Hydrogen in a hard sphere with a field gradient and a magnetic field

In atomic units and without spin, H = ½(p + A)² − 1/r + 0.01(2z² − x² − y²), with A = 0.2(−y, x, 0), in the continuum ball r < 6, with ψ = 0 at its wall. Enclose E, the lowest level with L_z = 0 and even parity in z. Levels are counted within that sector.

Bounds are rounded outwards (lower ones and floors down, upper ones up). Gaps come from the printed numbers.

Split off U = 0.01(2z² − x² − y²) + 0.02(x² + y²), which is at least −0.36 in the ball. The rest, including 0.2L_z, separates, and local energies bound its first levels:
level | orbital | at least | with U = −0.36
1 | 1s | −0.4993 | −0.8593
2 | 2s | 0.0127 | −0.3473
3 | 3d | 0.1803 | −0.1797
4 | 3s | 0.6317 | 0.2717

Try f = (6 − r)Y(0, 0), where Y(ℓ, m) are normalized spherical harmonics with Condon–Shortley signs.
  (2z² − x² − y²)Y(0, 0) = r²[(2√5/5)Y(2, 0)], and ⟨r²⟩ = 72/7.
  (x² + y²)Y(0, 0) = r²[(2/3)Y(0, 0) − (2√5/15)Y(2, 0)], and ⟨r²⟩ = 72/7.
With ⟨½p²⟩ = 5/36 and ⟨1/r⟩ = 5/12, E ≤ 5/36 − 5/12 + 24/175 ≤ −0.1406, and the variance is 0.1311. Temple's bound E ≥ ⟨H⟩ − variance/(ρ − ⟨H⟩) needs a floor ρ under level 2 but above ⟨H⟩, and −0.3473 is too low.

To raise it, replace U by sU − 0.36(1 − s), so that every level rises with s. A floor ρ for one level then stays valid at larger s. There, each negative root of (H − ρ)v = μ(H − ρ)²v in a basis gives a floor ρ + 1/μ for one of the levels below (Lehmann). With 56 polynomials, and each s chosen beforehand from their Ritz values:
s | floor used | new floors, from level 1 | seconds, given the matrices
0.75 | 0.2717 for level 4 | −0.5623, 0.0405, 0.2479 | 0.003
1 | 0.2479 for level 3 | −0.4640, 0.1664 | 0.003
With ρ = 0.1664 as the floor for level 2, the single function f gives E ≥ −0.14063 − 0.1311/0.3070 ≥ −0.57. Three orthogonal functions, each normalized, do better:
function | row of H | row of H² | coefficient
(6 − r)Y(0, 0) | −0.141, 0.311, 0.037 | 0.1508, −0.0517, 0.0256 | 10
(6 − r)(r − 3)Y(0, 0) | 0.311, 0.160, 0.039 | −0.0517, 0.4593, 0.0583 | −1
r²(6 − r)Y(2, 0) | 0.037, 0.039, 0.529 | 0.0256, 0.0583, 0.4696 | −1
That mixture has ⟨H⟩ ≈ −20.293/102 ≈ −0.199, ⟨H²⟩ ≈ 16.6475/102 ≈ 0.1632 and variance 0.124, so −0.54 ≤ E ≤ −0.19.

Lehmann's lower bound is Temple's for the best mixture. Here it and Ritz's upper bound use polynomials in r, x, y and z that vanish at the wall, and Δ ≈ 0.630 is the distance to level 2.
degree | functions | Lehmann from −0.3473 | Lehmann from 0.1664 | Ritz | gap/Δ | seconds, given the matrices
1 | 1 | no bound | −0.57 | −0.14 | 0.68 | 0.003
2 | 2 | no bound | −0.54 | −0.33 | 0.33 | 0.003
3 | 4 | −1.7 | −0.529 | −0.431 | 0.16 | 0.003
4 | 6 | −0.77 | −0.502 | −0.459 | 0.068 | 0.003
5 | 9 | −0.497 | −0.4649 | −0.4635 | 0.0022 | 0.004
7 | 16 | −0.46414 | −0.464000 | −0.463973 | 4.3e-5 | 0.003
9 | 25 | −0.46397514 | −0.463974768 | −0.463974687 | 1.3e-7 | 0.004

The best function has ⟨2z² − x² − y²⟩ ≈ −0.0815 (f has 0) and ⟨x² + y²⟩ ≈ 1.68 (f has 6.86), and its largest weights are 0.99984 on Y(0, 0) and 1.6e-4 on Y(2, 0) (uncertified).

Scaling the applied fields:
factor | steps in s | level 2's floor before | after | lower | upper
0.1 | 0 | −0.0233 | −0.0233 | −0.498912 | −0.498911
0.3 | 1 | −0.0953 | 0.0235 | −0.495958 | −0.495957
0.7 | 1 | −0.2393 | 0.0847 | −0.481443 | −0.481442
1 | 2 | −0.3473 | 0.1664 | −0.463975 | −0.463974
1.3 | 4 | −0.4553 | 0.2353 | −0.442035 | −0.442034